Two-dimensional He⁺ in a strip of width 3, odd in x: from a local energy fitted at a few configurations to a proof

An electron moves in the xz plane at distance r from a charge 2 fixed at the origin, and at distance ρ from the z axis. A hard wall confines it to ρ ≤ 1.5. E is the lowest level that is odd in x. In atomic units
  H = −∇²/2 + V, with V = −2/r.
A large variational calculation gives E ≈ −0.06190 (computed). The task is to prove a lower bound without a basis set.

The configurations are 0 ≤ ρ ≤ r with ρ ≤ 1.5. The lowest state is unique and has no nodes beyond those that its symmetry forces, so it is χ times a function of r and ρ², where χ = x. As ∇²χ = 0, ∇²(χf) = χΔf, where Δf = ∇²f + 2∇χ·∇f/χ. Then, off the axis,
  |∇r|² = 1, |∇ρ|² = 1, ∇r·∇ρ = ρ/r, Δr = 3/r, Δρ = 2/ρ.

The local energy of φ = χ exp(−S) is
  W = Hφ/φ = V + ΔS/2 − |∇S|²/2.
For any state ψ of this form, integration by parts gives ⟨ψ|H − W|ψ⟩ = ∫|∇ψ − ψ∇φ/φ|²/2 ≥ 0, so E ≥ inf W (Barta's inequality). Here S must be finite inside the region. It may have cusps, but no kink across a line, which would add a delta function to W. It is easy to choose the coefficients that maximize the lowest W on a sample of configurations, but that proves nothing, since the optimum tends to push W down wherever it is not sampled. So minimize W numerically to find a counterexample, a simple configuration where W is lower, add it to the sample, and optimize again. The coefficients are rounded one at a time, optimizing the rest again. Rounding can lower W a little. The final bound is a round number just below inf W, and its gap to E comes from the printed numbers. Where W can diverge, the constraint is that its leading coefficient is not negative. Limits are for ε → 0⁺.

Take S = αr + β ln(2.25 − ρ²) + γρ²/(3 + r) + δρ⁶/r⁵, for which
  W = (3α − 4)/(2r) + 21δρ⁴/r⁵ − 45δρ⁶/(2r⁷) + 3γ/(3 + r) − 7γρ²/(2r(3 + r)²) + γρ²/(3 + r)³ − 3β/(2.25 − ρ²) − 2βρ²/(2.25 − ρ²)² − (α − 5δρ⁶/r⁶ − γρ²/(3 + r)²)²/2 − (6δρ⁵/r⁵ + 2γρ/(3 + r) − 2βρ/(2.25 − ρ²))²/2 − ρ(6δρ⁵/r⁵ + 2γρ/(3 + r) − 2βρ/(2.25 − ρ²))(α − 5δρ⁶/r⁶ − γρ²/(3 + r)²)/r.
The last two terms of S were picked by scanning about 35 simple ones, with constants sized from the variational wave function. That scan already optimized S over all configurations, and proved E ≥ −0.169 with
  S = 1.43r − ln(2.25 − ρ²) − 0.8ρ²/(3 + r) − 0.009ρ⁶/r⁵.
Here the coefficients are found again from a sample, and the known optimum's gap to E sets how finely to round, and when to stop.

Begin with a sample of typical configurations, drawn at random from the variational wave function and moved to the nearest points of a coarse grid:
  r = 1.7, ρ = 1.1 (at 40° to the axis): W ≈ −1.1765 + 0.88235α − 5.122β + 0.53718γ + 1.194δ − (0.70711α − 0.96787β + 0.17544γ + 0.051898δ)² − (1.1405β − 0.25236γ − 0.36691δ)²
  r = 1.5, ρ = 0.9 (at 37° to the axis): W ≈ −1.3333 + α − 2.8646β + 0.58222γ + 1.1146δ − (0.70711α − 0.53033β + 0.14142γ + 0.032991δ)² − (0.70711β − 0.22627γ − 0.26393δ)²
  r = 1, ρ = 0.9 (at 64° to the axis): W ≈ −2 + 1.5α − 2.865β + 0.5855γ + 1.821δ − (0.7071α − 0.7955β + 0.2506γ + 0.3758δ)² − (0.3853β − 0.1387γ − 1.092δ)²
  r = 0.6, ρ = 0.6 (perpendicular to the axis): W ≈ −3.333 + 2.5α − 1.789β + 0.679γ − 2.5δ − (0.7071α − 0.449β + 0.2161γ + 0.7071δ)²
  r = 1, ρ = 0.6 (at 37° to the axis): W ≈ −2 + 1.5α − 1.789β + 0.6769γ + 1.672δ − (0.7071α − 0.2694β + 0.1114γ + 0.03299δ)² − (0.3592β − 0.1697γ − 0.2639δ)²

Round 1. The best coefficients for the sample are about δ = −0.18, γ = −1.9, β = −2.28 and α = 0.53, and the lowest W in it is then 0.490. That is above the computed E, so W must be lower somewhere else.
A counterexample is r = 1.5, ρ = 1.5 − ε (at the wall, perpendicular to the axis), where
  ε²W → −β²/2 − β/2.
With these coefficients that is −1.5, so W → −∞. Add it to the sample.

Round 2. The best coefficients for the sample are about δ = −0.19, γ = 0.63, β = −1 and α = 0.55, and the lowest W in it is then 0.027. That is above the computed E, so W must be lower somewhere else.
A counterexample is r = 1.3ε, ρ = ε (at the origin, at 50° to the axis), where
  εW tends to about 1.154α + 2.07δ − 1.538.
With these coefficients that is −1.3, so W → −∞. Add it to the sample.

Round 3. The best coefficients for the sample are about δ = −0.025, γ = −0.75, β = −1 and α = 1.38, and the lowest W in it is then −0.092.
A counterexample is r = 0.4, ρ = 0.3 (at 49° to the axis), where
  W ≈ −5 + 3.75α − 1.4275β + 0.81652γ + 6.6δ − (0.70711α − 0.14731β + 0.088083γ + 0.12585δ)² − (0.12992β − 0.082537γ − 0.66593δ)².
With these coefficients that is −0.288. Add it to the sample.

Round 4. The best coefficients for the sample are about δ = −0.012, γ = −0.85, β = −1 and α = 1.45, and the lowest W in it is then −0.115.
A counterexample is r = 1, ρ = 0 (along the axis), where
  W = −α²/2 + 3α/2 − 4β/3 + 3γ/4 − 2.
With these coefficients that is −0.180. Add it to the sample.

Round 5. The best coefficients for the sample are about δ = −0.012, γ = −0.76, β = −1 and α = 1.422, and the lowest W in it is then −0.120.
A counterexample is r = 1, ρ = 1 (perpendicular to the axis), where
  W ≈ −2 + 1.5α − 3.68β + 0.54688γ − 1.5δ − (0.70711α − 1.1314β + 0.30936γ + 0.70711δ)².
With these coefficients that is −0.169. Add it to the sample.

Round 6. The best coefficients for the sample are about δ = −0.024, γ = −0.79, β = −1 and α = 1.455, and the lowest W in it is then −0.140.
A counterexample is r = 0.6, ρ = 0.5 (at 56° to the axis), where
  W ≈ −3.333 + 2.5α − 1.625β + 0.7262γ + 4.32δ − (0.7071α − 0.2946β + 0.15γ + 0.2368δ)² − (0.1954β − 0.1086γ − 0.9425δ)².
With these coefficients that is −0.194. Add it to the sample.

Round 7. The best coefficients for the sample are about δ = −0.004, γ = −0.82, β = −1 and α = 1.42, and the lowest W in it is then −0.163.
A counterexample is r = 0.8, ρ = 0.8 (perpendicular to the axis), where
  W ≈ −2.5 + 1.875α − 2.357β + 0.6072γ − 1.875δ − (0.7071α − 0.7027β + 0.2664γ + 0.7071δ)².
With these coefficients that is −0.178. Add it to the sample.

Round 8. The best coefficients for the sample are about δ = −0.009, γ = −0.82, β = −1 and α = 1.44, and the lowest W in it is then −0.165.
No configuration is much lower now. With S = 1.44r − ln(2.25 − ρ²) − 0.82ρ²/(3 + r) − 0.009ρ⁶/r⁵, the inequality W ≥ −0.17, with its denominators cleared, was verified rigorously for all configurations by Bernstein subdivision. That proves E ≥ −0.17, which leaves a gap of 0.11 to the computed E. This bound is worse than the −0.169 that the scan had already proved. Without rounding, the lowest W in the sample could reach −0.163 (computed). So no coefficients can give more than about that, and the rest of the gap needs more terms.